Rabi model with a Stark term: lowest level of a sector

A doublet (σz = ±1, σ₊ = σ₋† = |↑⟩⟨↓|) couples to an untruncated oscillator a. In units of a's quantum,
H = a†a + 0.25σz + 0.25σz a†a + 0.8(a + a†)(σ₊ + σ₋).
Enclose the lowest energy E among the states that H connects to |0,↑⟩ (no quanta).

Bounds are rounded outwards (lower ones down, upper ones up). Gaps, misses and percentage errors come from the printed numbers.

aσ₋ annihilates |0,↑⟩, and a†σ₋ and a†σ₊ alternately generate |0,↑⟩, |1,↓⟩, |2,↑⟩, |3,↓⟩, |4,↑⟩, …. In this chain d(n) = ⟨n|H|n⟩ and β(n) = ⟨n−1|H|n⟩², counting sites from 0.
|2j,↑⟩: d(2j) = 2j + 0.25 + 0.25(2j) = 2.5j + 0.25, β(2j) = 0.64(2j).
|2j+1,↓⟩: d(2j+1) = (2j+1) − 0.25 − 0.25(2j+1) = 1.5j + 0.5, β(2j+1) = 0.64(2j+1).
Thus d = 0.25, 0.5, 2.75, 2, 5.25, 3.5, 7.75, 5, … and β = 0, 0.64, 1.28, 1.92, 2.56, 3.2, 3.84, 4.48, ….

For any weight q > 0, a link can lower the energy by at most qψ(n)² + (β/q)ψ(n−1)², by a completed square. So H ≥ diag R, with R(n) = d(n) − q(n) − β(n+1)/q(n+1) and q(0) = 0. The weights q(2j) = 1.25(2j) and q(2j+1) = 0.64(2j+1) give
R(2j) = 2.5j + 0.25 − 1.25(2j) − 1 = −0.75,
R(2j+1) = 1.5j + 0.5 − 0.64(2j+1) − 0.512 = 0.22j − 0.652.
So R = −0.75, −0.652, −0.75, −0.432, −0.75, … and E ≥ R(0) = −0.75.

Now keep sites 0 to 6 exact. For the tail, q(2j) = 0.625(2j) and q(2j+1) = 0.625(2j+1) give
R(2j) = 2.5j + 0.25 − 0.625(2j) − 1.024 = 1.25j − 0.774,
R(2j+1) = 1.5j + 0.5 − 0.625(2j+1) − 1.024 = 0.25j − 1.149.
Beyond site 6, R(n) ≥ R(7) = −0.399 ≥ x = −0.686, so there the pivots of H − x, eliminated inwards by p(n) = d(n) − x − β(n+1)/p(n+1), are at least q(n). From q(7) = 4.375, rounding down:
p(6): 8.436 − 4.48/4.375 → 7.412
p(5): 4.186 − 3.84/7.412 → 3.667
p(4): 5.936 − 3.2/3.667 → 5.063
p(3): 2.686 − 2.56/5.063 → 2.18
p(2): 3.436 − 1.92/2.18 → 2.555
p(1): 1.186 − 1.28/2.555 → 0.685
p(0): 0.936 − 0.64/0.685 → 0.001
All are positive, so E ≥ −0.686. The state ψ = (17, −20, 9, −6, 2, −1) has Σψ² = 811 and Σdψ² = 72.25 + 200 + 222.75 + 72 + 21 + 3.5 = 591.5, and the links subtract 2(340√0.64 + 180√1.28 + 54√1.92 + 12√2.56 + 2√3.2) ≥ 1146.49, so ⟨H⟩ ≤ (591.5 − 1146.49)/811 ≤ −0.684.

The coupling lowers the level by S = d(0) − E ≈ 0.935. Each row is a separate certificate, whose pivots keep more digits than the worked ones.
last site kept | lower (pivots) | upper (chain cut there) | gap/S | time
1 | −1.03 | −0.43 | 0.64 | 3 ms
2 | −0.90 (tail) | −0.61 | 0.31 | 3 ms
4 | −0.6860 | −0.6825 | 0.0037 | 4 ms
5 | −0.68590 | −0.68491 | 0.0011 | 4 ms
7 | −0.685328 | −0.685317 | 1.2e-5 | 4 ms
9 | −0.685321918 | −0.685321848 | 7.5e-8 | 4 ms
(tail): set by the least R further out.

The bound −0.75 misses by 6.9% of S, of which 95.2% is ⟨R⟩ − R(0) and 4.8% the dropped squares. Uncertified, ⟨a†a⟩ ≈ 0.829 and ⟨σz⟩ ≈ −0.072.

Second-order perturbation theory about site 0 gives 0.25 − 0.64/0.25 ≈ −2.310, which is too low by 174% of S. Fourth order adds (0.64/0.25²)(0.64/0.25 − 1.28/2.5) ≈ 20.972, and the sum, 18.662, is too high by 2069% of S. Without the even links (rotating-wave approximation) the lowest level is in the pair |0,↑⟩, |1,↓⟩, at 0.375 − √(0.125² + 0.64) ≈ −0.4347, which is too high by 27% of S.

With the couplings scaled by λ, new round weights, and the miss and S taken from each row's upper bound:
λ | bound from the least R | E | its miss/S
0.25 | 0.12500 | [0.13139, 0.13140] | 5.4%
0.5 | −0.1280 | [−0.0916, −0.0915] | 11%
1.5 | −1.670 | [−1.512, −1.511] | 9.0%
2 | −3.75 | [−2.65, −2.64] | 38%
3 | −7.43 | [−5.90, −5.89] | 25%